Weighted clusters for a compass–Γ-type model on the triangular kagome lattice, K = (1, 1, 1), Γ = 1

Spins 1/2 with Pauli matrices σ = (X, Y, Z) sit on the infinite triangular kagome lattice (a kagome lattice with a small triangle set into each triangle). Its 2D cell has nine sites (A1 to A3, B1 to B6), and B3(0,1) is B3 shifted by (0,1) cells. Each cell's 18 bonds form three symmetry classes:
class 1, K₁ = 1: x-bonds A1–B1, A1–B3(0,1), A2–B4, A2–B5, A3–B2, A3–B6(1,0) (making three-site paths)
class 2, K₂ = 1: y-bonds A1–B2, A1–B6(0,1), A2–B1, A2–B3, A3–B4(1,0), A3–B5 (making three-site paths)
class 3, K₃ = 1: y-bonds B1–B2, B1–B5, B2–B5, B3–B4, B3–B6, B4–B6 (making triangles)
H = Σ K σᵞᵢσᵞⱼ + Γ Σ (σᵅᵢσᵝⱼ + σᵝᵢσᵅⱼ) counts each bond once, with Γ = 1. Here γ is the bond's own axis, and α and β are the other two. Bound the ground-state energy per site, e.

Bounds are rounded outwards (lower ones down, upper ones up), and a tiny safety margin can shift even round values. Gaps and percentages come from the printed numbers.

Let k₁, k₂, k₃ be the means of ⟨σᵞσᵞ⟩ over each class and g₁, g₂, g₃ those of ⟨σᵅσᵝ + σᵝσᵅ⟩ over each class. Then e = (2/3)k₁ + (2/3)k₂ + (2/3)k₃ + (2/3)g₁ + (2/3)g₂ + (2/3)g₃. One bond is diagonal in Bell states, with levels −1, −1, −1, 3. Term by term, e ≥ −2 × 1 = −2.0000.

Any state bounds e from above. These repeat a unit along the given cell vectors, perhaps with commuting or disjoint gates on top, so that interval arithmetic can evaluate them on the infinite lattice.
optimized unit | repeated by | e ≤
nine unentangled spins | (1,0) (0,1) | −1.4751
nine spins with 18 commuting gates exp(−iθSᶻSᶻ), one a bond, in local axes | (1,0) (0,1) | −1.5087
one 9-site cluster | (1,0) (0,1) | −1.5125
one 16-site and one 11-site cluster joined by four 4-site and one 3-site gate | (1,1) (1,−2) | −1.5144

For Anderson's cluster bound, spread one cell's total couplings, 6 for k₁, 6 for k₂, 6 for k₃, 6 for g₁, 6 for g₂ and 6 for g₃, over the matching terms in a cluster, to make an operator W. Averaged over its symmetry copies, ⟨W⟩ = 9e in the ground state, so e ≥ λ/9 for its lowest eigenvalue λ. The weights can be tuned, and other terms added with weights that cancel over equivalent places, since neither changes that average. These are five of 38 clusters tried with tuned weights, each the best trade-off of bound and simplicity in its size range, except III, picked as a weaker contrast:
I, B1 with its four neighbours: B1, B5, B2, A2, A1
II, a class-3 triangle with its three neighbours: B1, B2, B5, A1, A2, A3
III, A1 with its four neighbours and two further sites: A1, B1, B3(0,1), B2, B6(0,1), A2, A2(0,1)
IV, B1 with its four neighbours and three further sites: B1, B5, B2, A2, A1, A3, B4, B6(0,1)
V, A1 with its four neighbours and six further sites: A1, B1, B3(0,1), B2, B6(0,1), B5, B4(0,1), A2, A2(0,1), A3, A3(−1,1)

The table has certified lower bounds on e, with the number of free weights in brackets. The gap is from a row's best bound to the best trial state's energy, relative to that energy's magnitude, 1.5144.
cluster | sites | bonds by class | equal weights | tuned weights | added pair terms | added four-site terms | gap | seconds
I | 5 | 2+2+3 | −1.6170 | −1.6038 (8) | −1.5466 (49) | −1.5464 (130) | 2.1% | 0.6
II | 6 | 3+3+3 | −1.5464 | none free | none free | none free | 2.1% | <0.1
III | 7 | 2+4+2 | −2.0001 | −2.0001 (2) | −1.8250 (10) | not run | 21% | 0.2
IV | 8 | 4+4+3 | −1.5689 | −1.5416 (16) | −1.5367 (131) | not run | 1.5% | 12
V | 11 | 6+6+6 | −1.5321 | −1.5319 (12) | not run | not run | 1.2% | 6
On V, tuned weights close 1.1% of the gap from −1.5321. The 6 sites of II beat the 7 of III by 0.2786.

Number the sites of II from 1 to 6. Equal weights put 2 for k₁ on 1–4, 2–6, 3–5; 2 for k₂ on 1–5, 2–4, 3–6; 2 for k₃ on 1–2, 1–3, 2–3; 2 for g₁ on 1–4, 2–6, 3–5; 2 for g₂ on 1–5, 2–4, 3–6; 2 for g₃ on 1–2, 1–3, 2–3. Interval Cholesky factorization proves W ≥ −13.9170, so e ≥ −1.5464.

The best lower bound is the table's entry for V with tuned weights, whose certificate isn't printed. So −1.5319 ≤ e ≤ −1.5144, which is 0.0393 to 0.0568 below the unentangled state's −1.4751. Diagonalizing 9 sites with periods (1,0) (0,1) gives an uncertified −1.5296.
uncertified mean | optimum of cluster V | best trial state | difference × coefficient in e
k₁ | −0.2173 | −0.1967 | 0.0137
k₂ | −0.4064 | −0.4051 | 0.0009
k₃ | −0.2584 | −0.2436 | 0.0099
g₁ | −0.7061 | −0.7056 | 0.0003
g₂ | −0.5173 | −0.4975 | 0.0132
g₃ | −0.1923 | −0.2231 | −0.0205
The last column adds up to 0.0175, which is cluster V's gap.

Retuning cluster IV, without added terms, at other values of Γ gives these bounds, beside some of its uncertified means:
Γ | e ≥ | g₁ | g₂ | g₃
0.25 | −1.0728 | −0.20 | −0.10 | −0.13
0.5 | −1.1751 | −0.39 | −0.26 | −0.16
0.75 | −1.3354 | −0.52 | −0.42 | −0.16
1.25 | −1.8349 | −0.95 | −0.78 | −0.64
1.5 | −2.2685 | −0.96 | −0.92 | −0.83
2 | −3.1890 | −0.96 | −0.98 | −0.86
Used as a trial state at another Γ, the original ground state has energy e + ((2/3)g₁ + (2/3)g₂ + (2/3)g₃)(Γ − 1), which can't be below that row's bound. Since e ≤ −1.5144, Γ = 1.25 gives (2/3)g₁ + (2/3)g₂ + (2/3)g₃ ≥ (−1.8349 + 1.5144)/0.25 ≥ −1.282 and Γ = 0.75 gives (2/3)g₁ + (2/3)g₂ + (2/3)g₃ ≤ (−1.3354 + 1.5144)/(−0.25) ≤ −0.716.